Bounds on the spin states of a ligand-centred triangle of ions of spin 3/2, 1/2 and 1/2, with an extra electron

The cluster has seven orbitals and 10 electrons, with model parameters in eV:
- ion A: orbitals d₁, d₂ and d₃ at ε = −4; U = 3, J = 0.5
- ions B and C: orbital d₁ at ε = 0; U = 3
- ligand L: orbitals x and y at ε = 0; no interaction
Each atom has Σ εᵢnᵢ + U Σ nᵢ↑nᵢ↓, plus Kanamori's (U − 5J/2)nᵢnⱼ − 2J Sᵢ·Sⱼ + J(c†ᵢ↑c†ᵢ↓cⱼ↓cⱼ↑ + h.c.) for each pair of its orbitals. The hopping −t Σσ (c†ᵢσ cⱼσ + h.c.) has t = 0.8 for A(d₁)–L(x); t = −0.4 for B(d₁)–L(x) and C(d₁)–L(x); t = 0.69 for B(d₁)–L(y); t = −0.69 for C(d₁)–L(y).

E(S) is this finite model's lowest energy with total spin S, measured from −4.5 eV, the rounded minimum without hopping. Which spin is lowest, and how much of the Hilbert space does a proof need?

Bounds are rounded outwards (lower ones down, upper ones up, after a tiny safety margin that can shift even round values). Differences and percentages come from the printed numbers.

Write n(s) for an atom with n electrons and spin s. The atomic multiplets used below are
- A: 3(3/2) at −7.5; 3(1/2) at −6 and −5; 4(1) at −4.5; 4(0) at −3.5; 5(1/2) at 0
- B and C: 0(0) at 0; 1(1/2) at 0; 2(0) at 3
- L: 0 for any filling

Sort the states of spin S into classes by the multiplet on each atom, merging classes that differ by a symmetry of the bond pattern. If a state's parts have lengths xₖ, then ⟨H⟩ ≥ Σ fₖxₖ² − 2Σ τₖₗxₖxₗ, where fₖ is class k's atomic energy and τₖₗ, for l < k, is the norm of the hopping between two classes. So this comparison matrix's lowest eigenvalue bounds E(S) from below. H also conserves the parity of the electron count in each of {A(d₁), B(d₁), C(d₁), L(x), L(y)}, A(d₂) and A(d₃), so each parity sector can have its own matrix, and E(S) is at least the least of their bounds. Numerically a lowest state lies in (odd, odd, even) for S = 0, (odd, even, odd) for S = 1 and (even, odd, odd) for S = 2. There the matrix has 18 classes for S = 0, 19 classes for S = 1 and five classes for S = 2, of which the table lists the main ones.

class | A B C L | f | τ to earlier rows, S = 0 | τ to earlier rows, S = 1 | τ to earlier rows, S = 2 | x² at the bound, S = 2 | true weight
1 | 3(3/2) 2(0) 1(1/2) 4(0) | 0 | no such state | no such state | – | 0.489 | 0.563
2 | 4(1) 1(1/2) 1(1/2) 4(0) | 0 | – | – | – | 0.337 | 0.281
3 | 4(0) 1(1/2) 1(1/2) 4(0) | 1 | – | – | no such state | – | –
4 | 3(1/2) 2(0) 1(1/2) 4(0) | 1.5 | – | – | no such state | – | –
5 | 3(1/2) 2(0) 1(1/2) 4(0) | 2.5 | – | – | no such state | – | –
6 | 3(3/2) 2(0) 2(0) 3(1/2) | 3 | no such state | no such state | 0.976 to 1 | 0.041 | 0.049
7 | 4(1) 2(0) 0(0) 4(0) | 3 | no such state | – | no such state | – | –
8 | 4(1) 2(0) 1(1/2) 3(1/2) | 3 | 1.13 to 2, 0.693 to 4, 0.693 to 5 | 1.13 to 2, 0.693 to 4, 0.693 to 5, 1.13 to 7 | 0.800 to 1, 1.13 to 2 | 0.126 | 0.100
9 | 4(0) 2(0) 1(1/2) 3(1/2) | 4 | 1.13 to 3, 0.400 to 4, 0.400 to 5 | 1.13 to 3, 0.400 to 4, 0.400 to 5 | no such state | – | –
10 | 5(1/2) 1(1/2) 1(1/2) 3(1/2) | 4.5 | 0.800 to 2, 0.800 to 3 | 0.800 to 2, 0.800 to 3 | no such state | – | –
11 | 4(1) 2(0) 2(0) 2(0) | 6 | no such state | 1.38 to 8 | no such state | – | –
12 | 4(1) 2(0) 2(0) 2(1) | 6 | 1.13 to 8 | 1.13 to 8 | 0.800 to 6, 1.13 to 8 | 0.007 | 0.007
13 | 5(1/2) 2(0) 1(1/2) 2(0) | 7.5 | 0.980 to 8, 0.566 to 9, 1.31 to 10 | 0.980 to 8, 0.566 to 9, 1.31 to 10 | no such state | – | –
14 | 5(1/2) 2(0) 1(1/2) 2(1) | 7.5 | 0.400 to 8, 0.693 to 9, 0.891 to 10 | 0.800 to 8, 0.693 to 9, 0.976 to 10 | no such state | – | –

With their entries unrounded, the whole matrices' lowest eigenvalues are at least −0.666, −0.797 and −0.690. Next, keep all states below a cut in f. Alone they give an upper bound. Keeping their coupling to the rest, whose own block is replaced by floors from its comparison matrix, gives a lower bound. For S = 2 the cuts keep 5, 5, 25, 34 and 35 of 35 states. The last row is a verified diagonalization, and the others took 0.7 s in all.

method | E(0) | E(1) | E(2)
classes by charge alone | ≥ −0.849 | ≥ −1.105 | ≥ −0.756
classes by multiplet | ≥ −0.741 | ≥ −1.097 | ≥ −0.756
classes by multiplet and parity | ≥ −0.666 | ≥ −0.883 | ≥ −0.690
cut at 1 eV | [−0.666, 0.001] | [−0.883, 0.001] | [−0.621, 0.001]
cut at 3 eV | [−0.666, 0.001] | [−0.883, 0.001] | [−0.621, 0.001]
cut at 6 eV | [−0.566, −0.506] | [−0.560, −0.505] | [−0.582, −0.540]
cut at 10 eV | [−0.556, −0.553] | [−0.557, −0.555] | [−0.582, −0.581]
cut at 16 eV | [−0.556, −0.555] | [−0.557, −0.556] | [−0.582, −0.581]
all states | [−0.5556, −0.5555] | [−0.5569, −0.5568] | [−0.5812, −0.5811]

For S = 2 the multiplet bound in the sector shown misses the last row's upper end by 0.1089 eV, or 19% of |E(2)|, which measures the gain from hopping. Making the true state's couplings between classes all negative changes nothing, so the slack comes from its parts not attaining the norms and floors. The ground state is a quintet, and the triplet is 24.2 to 24.4 meV higher. Given its upper bound, the rows down to the cut at 6 eV already exclude the other spins shown. Comparing the bounds by multiplet and parity with each other would wrongly favour S = 1. Successive intervals from S = 0 are in the ratio 1 : 18.69, where a Heisenberg coupling gives 1 : 2 and pure double exchange gives equal ones.

With every hopping scaled, the bound by multiplet and parity and a numerical eigenvector give these brackets.

factor | E(0) | E(1) | E(2) | width/|E(2)|
0.25 | [−0.03578, −0.03533] | [−0.050, −0.036] | [−0.0485, −0.0395] | 23%
0.5 | [−0.1478, −0.1406] | [−0.205, −0.141] | [−0.189, −0.155] | 22%
1.5 | [−1.675, −1.234] | [−2.074, −1.224] | [−1.387, −1.195] | 16%
2 | [−3.062, −2.152] | [−3.699, −2.103] | [−2.199, −1.929] | 14%